Width of the first band of the optical superlattice −1.5 cos 6x + 4 cos 8x

An atom on the infinite line has H = −d²/dx² + V with V = −1.5 cos 6x + 4 cos 8x, of period π, in recoil units. Bound the width of band 1, counting the lowest as 1.

Bounds are rounded outwards (lower ones down, upper ones up). Percentages, and bounds on the width for this V, come from the printed numbers.

V is even, so by Floquet theory gap n lies between the levels aₙ and bₙ that grow out of cos nx and sin nx. Band 1 runs from a₀ to min(a₁, b₁), and bounding all three as below shows that these are a₀ and b₁. Subdividing the period proves V ≥ v = −5.13, against −5.5 from the amplitudes alone.

a₀ is the lowest level among 1, cos 2x, cos 4x, …, where
V × 1 = −1.5 cos 6x + 4 cos 8x
V cos 2x = −0.75 cos 4x + 2 cos 6x − 0.75 cos 8x + 2 cos 10x
V cos 4x = −0.75 cos 2x + 2 cos 4x − 0.75 cos 10x + 2 cos 12x
V cos 6x = −0.75 + 2 cos 2x − 0.75 cos 12x + 2 cos 14x
V cos 8x = 2 − 0.75 cos 2x − 0.75 cos 14x + 2 cos 16x
Twice the mean of f(H − E)g, for f and g up to cos 8x, is the matrix

  [−2E, 0, 0, −1.5, 4]
  [0, 4 − E, −0.75, 2, −0.75]
  [0, −0.75, 18 − E, 0, 0]
  [−1.5, 2, 0, 36 − E, 0]
  [4, −0.75, 0, 0, 64 − E]

At E = −0.1579 its pivots in Gaussian elimination (exact in sign) are 0.316, 4.16, 18.0, 28.1 and −0.00287. As one is negative, min–max gives a₀ < −0.1579. On the omitted waves H − E ≥ q² + v − E, where q ≥ 10 is the wave number. So the Schur complement is at least the matrix minus Σ uuᵀ/(q² + v − E), with u each wave's column of couplings. For the lower bound take E = −0.1581:

omitted | u | denominator
cos 10x | (0, 2, −0.75, 0, 0) | 100 − 5.13 + 0.1581 = 95.0281
cos 12x | (0, 0, 2, −0.75, 0) | 144 − 5.13 + 0.1581 = 139.0281
cos 14x | (0, 0, 0, 2, −0.75) | 196 − 5.13 + 0.1581 = 191.0281
cos 16x | (0, 0, 0, 0, 2) | 256 − 5.13 + 0.1581 = 251.0281

The entries that change are
(2, 2): 4.1581 − 4/95.0281 ≈ 4.11601
(2, 3): −0.75 + 1.5/95.0281 ≈ −0.73422
(3, 3): 18.1581 − 0.5625/95.0281 − 4/139.0281 ≈ 18.12341
(3, 4): 0 + 1.5/139.0281 ≈ 0.01079
(4, 4): 36.1581 − 0.5625/139.0281 − 4/191.0281 ≈ 36.13311
(4, 5): 0 + 1.5/191.0281 ≈ 0.00785
(5, 5): 64.1581 − 0.5625/191.0281 − 4/251.0281 ≈ 64.13922

The pivots become 0.316, 4.12, 18.0, 28.0 and 0.0461. As none is negative, a₀ ≥ −0.1581.

b₁ is the lowest level among sin x, sin 3x, sin 5x, …, where
V sin x = 0.75 sin 5x − 2.75 sin 7x + 2 sin 9x
V sin 3x = 0.75 sin 3x − 2 sin 5x − 0.75 sin 9x + 2 sin 11x
V sin 5x = 0.75 sin x − 2 sin 3x − 0.75 sin 11x + 2 sin 13x
V sin 7x = −2.75 sin x − 0.75 sin 13x + 2 sin 15x
V sin 9x = 2 sin x − 0.75 sin 3x − 0.75 sin 15x + 2 sin 17x
Up to sin 9x the matrix is

  [1 − E, 0, 0.75, −2.75, 2]
  [0, 9.75 − E, −2, 0, −0.75]
  [0.75, −2, 25 − E, 0, 0]
  [−2.75, 0, 0, 49 − E, 0]
  [2, −0.75, 0, 0, 81 − E]

At E = 0.7694 its pivots are 0.231, 8.98, 21.3, 11.7 and −0.0113. As one is negative, b₁ < 0.7694. For the lower bound take E = 0.7692:

omitted | u | denominator
sin 11x | (0, 2, −0.75, 0, 0) | 121 − 5.13 − 0.7692 = 115.1008
sin 13x | (0, 0, 2, −0.75, 0) | 169 − 5.13 − 0.7692 = 163.1008
sin 15x | (0, 0, 0, 2, −0.75) | 225 − 5.13 − 0.7692 = 219.1008
sin 17x | (0, 0, 0, 0, 2) | 289 − 5.13 − 0.7692 = 283.1008

The entries that change are
(2, 2): 8.9808 − 4/115.1008 ≈ 8.946048
(2, 3): −2 + 1.5/115.1008 ≈ −1.986968
(3, 3): 24.2308 − 0.5625/115.1008 − 4/163.1008 ≈ 24.201388
(3, 4): 0 + 1.5/163.1008 ≈ 0.009197
(4, 4): 48.2308 − 0.5625/163.1008 − 4/219.1008 ≈ 48.209095
(4, 5): 0 + 1.5/219.1008 ≈ 0.006846
(5, 5): 80.2308 − 0.5625/219.1008 − 4/283.1008 ≈ 80.214103

The pivots become 0.231, 8.95, 21.3, 11.7 and 0.0560. As none is negative, b₁ ≥ 0.7692.

So 0.9271 ≤ b₁ − a₀ ≤ 0.9275. With other numbers of waves in each sector:

waves | a₀ | b₁ | uncertainty/width | time
1 | [−1.2, 0.1] | [0.74, 1.01] | 169% | 2 ms
2 | [−0.18, 0.01] | [0.74, 1.01] | 50% | 2 ms
3 | [−0.18, 0.01] | [0.74, 0.98] | 46% | 2 ms
4 | [−0.17, −0.03] | [0.765, 0.820] | 21% | 2 ms
5 | [−0.15801, −0.15790] | [0.76923, 0.76940] | 0.030% | 2 ms
6 | [−0.158009, −0.157926] | [0.76923, 0.76940] | 0.027% | 2 ms
7 | [−0.158009, −0.157930] | [0.769237, 0.769326] | 0.018% | 2 ms
8 | [−0.158008, −0.157975] | [0.7692388, 0.7692477] | 0.0045% | 2 ms
9 | [−0.15800659, −0.15800657] | [0.76923900, 0.76923902] | 4.3×10⁻⁶% | 2 ms

The width therefore lies in [0.92724557, 0.92724561], about 93% of the free value 1 − 0.

A band's Wannier function is centred on x = 0 if its two edges have the same parity, and on π/2 otherwise (Kohn, Zak). Certified with up to 24 waves, and rounded outwards:

band | bottom | top | centre
1 | a₀ ≥ −0.159 | b₁ ≤ 0.770 | π/2
2 | a₁ ≥ 0.893 | b₂ ≤ 3.768 | π/2
3 | a₂ ≥ 3.789 | a₃ ≤ 7.971 | 0

Changing one amplitude:

amplitude of cos 8x | width of band 1
−4 | [0.927, 0.928]
0 | [0.996, 0.997]
2 | [0.963, 0.964]
4 | [0.927, 0.928]
8 | [0.847, 0.848]
12 | [0.759, 0.760]